Ten impenetrable particles of unequal masses

Point particles of masses 3, 6, 6, 4, 4, 2, 2, 4, 3 and 6 keep that order in a hard box of length 1. H = −Σ(1/mᵢ)∂ᵢ², and ψ vanishes at every contact, so this is a billiard in a 10-simplex. Bound its ground energy E, in units of π².

Bounds are rounded outwards (lower ones down, upper ones up). Percentages come from the printed bounds.

Equal masses m are free fermions with E = 385/m, and adding mass lowers E, so 385/6 ≤ E ≤ 385/2.

Let s₀, …, s₁₀ be the gaps. Their product φ is positive, and its local energy Hφ/φ, whose minimum is a lower bound (Barta), is 2/(3s₀s₁) + 1/(3s₁s₂) + 1/(3s₂s₃) + 1/(2s₃s₄) + 1/(2s₄s₅) + 1/(s₅s₆) + 1/(s₆s₇) + 1/(2s₇s₈) + 2/(3s₈s₉) + 1/(3s₉s₁₀). Apply AM–GM with the weights (8, 4, 5, 6, 5, 7, 7, 5, 6, 6)/59. The resulting monomial is least at s = (8, 12, 9, 11, 11, 12, 14, 12, 11, 12, 6)/118, so π²E ≥ 8×59³/(6⁶·8⁸·9⁹·11³³·12⁴⁸·14²⁸·18⁶·20¹⁰·24¹⁸·30⁵·36⁶)^(1/59), or E ≥ 65.63.

Dropping the kinetic energy of every (k + 1)-th particle turns it into a wall that may stand anywhere. A block between walls costs e/length², and by Hölder the blocks together cost at least (Σ∛e)³. Unequal blocks are triangles and tetrahedra, certified by finite elements. Their e and all cube roots are rounded down.

k | frozen particles | blocks' masses and e | cost
1 | 1, 3, 5, 7, 9 | (6) 1/6; (4) 1/4; (2) 1/2; (4) 1/4; (6) 1/6 | (0.550 + 0.629 + 0.793 + 0.629 + 0.550)³ ≥ 31.28
1 | 2, 4, 6, 8, 10 | (3) 1/3; (6) 1/6; (4) 1/4; (2) 1/2; (3) 1/3 | (0.693 + 0.550 + 0.629 + 0.793 + 0.693)³ ≥ 37.86
2 | 1, 4, 7, 10 | (6, 6) 5/6; (4, 2) 1.821; (4, 3) 1.450 | (0.941 + 1.221 + 1.131)³ ≥ 35.70
2 | 2, 5, 8 | (3) 1/3; (6, 4) 1.031; (2, 2) 5/2; (3, 6) 1.214 | (0.693 + 1.010 + 1.357 + 1.066)³ ≥ 70.24
2 | 3, 6, 9 | (3, 6) 1.214; (4, 4) 5/4; (2, 4) 1.821; (6) 1/6 | (1.066 + 1.077 + 1.221 + 0.550)³ ≥ 59.96
3 | 1, 5, 9 | (6, 6, 4) 2.713; (2, 2, 4) 5.629; (6) 1/6 | (1.394 + 1.778 + 0.550)³ ≥ 51.56
3 | 2, 6, 10 | (3) 1/3; (6, 4, 4) 3.062; (2, 4, 3) 5.043 | (0.693 + 1.452 + 1.714)³ ≥ 57.46
3 | 3, 7 | (3, 6) 1.214; (4, 4, 2) 4.581; (4, 3, 6) 3.381 | (1.066 + 1.660 + 1.500)³ ≥ 75.47
3 | 4, 8 | (3, 6, 6) 3.054; (4, 2, 2) 5.629; (3, 6) 1.214 | (1.450 + 1.778 + 1.066)³ ≥ 79.17

Each particle moves in k of its k + 1 rows, so E ≥ 31.28 + 37.86 ≥ 69.14, E ≥ (35.70 + 70.24 + 59.96)/2 ≥ 82.95 and E ≥ (51.56 + 57.46 + 75.47 + 79.17)/3 ≥ 87.88. From above, try Πsᵃ, with a power a for each gap.

gap | adjacent Σ1/m | a | Σ(1/m)/(2a − 1) | mean s
s₀ | 1/3 | 5/4 | 2/9 | 3.5/43 = 0.081
s₁ | 1/3 + 1/6 = 1/2 | 3/2 | 1/4 | 4/43 = 0.093
s₂ | 1/6 + 1/6 = 1/3 | 5/4 | 2/9 | 3.5/43 = 0.081
s₃ | 1/6 + 1/4 = 5/12 | 5/4 | 5/18 | 3.5/43 = 0.081
s₄ | 1/4 + 1/4 = 1/2 | 3/2 | 1/4 | 4/43 = 0.093
s₅ | 1/4 + 1/2 = 3/4 | 7/4 | 3/10 | 4.5/43 = 0.105
s₆ | 1/2 + 1/2 = 1 | 7/4 | 2/5 | 4.5/43 = 0.105
s₇ | 1/2 + 1/4 = 3/4 | 7/4 | 3/10 | 4.5/43 = 0.105
s₈ | 1/4 + 1/3 = 7/12 | 3/2 | 7/24 | 4/43 = 0.093
s₉ | 1/3 + 1/6 = 1/2 | 3/2 | 1/4 | 4/43 = 0.093
s₁₀ | 1/6 | 1 | 1/6 | 3/43 = 0.070

With Σ(2a + 1) = 43 and the fourth column's sum, Dirichlet's integral gives π²E ≤ 42×41×(211/72)/4. A polynomial factor improves on it:

degree | terms | E ≤ | excess over 87.88 | time
0 | 1 | 127.9 | 46% | 8 ms
1 | 11 | 127.0 | 45% | 9 ms
2 | 66 | 117.5 | 34% | 20 ms
3 | 286 | 114.9 | 31% | 0.2 s

So 87.88 ≤ E ≤ 114.9, where the lower bound is that of k = 3. The last trial state has the mean gaps (0.078, 0.090, 0.079, 0.085, 0.092, 0.106, 0.114, 0.106, 0.095, 0.091, 0.064).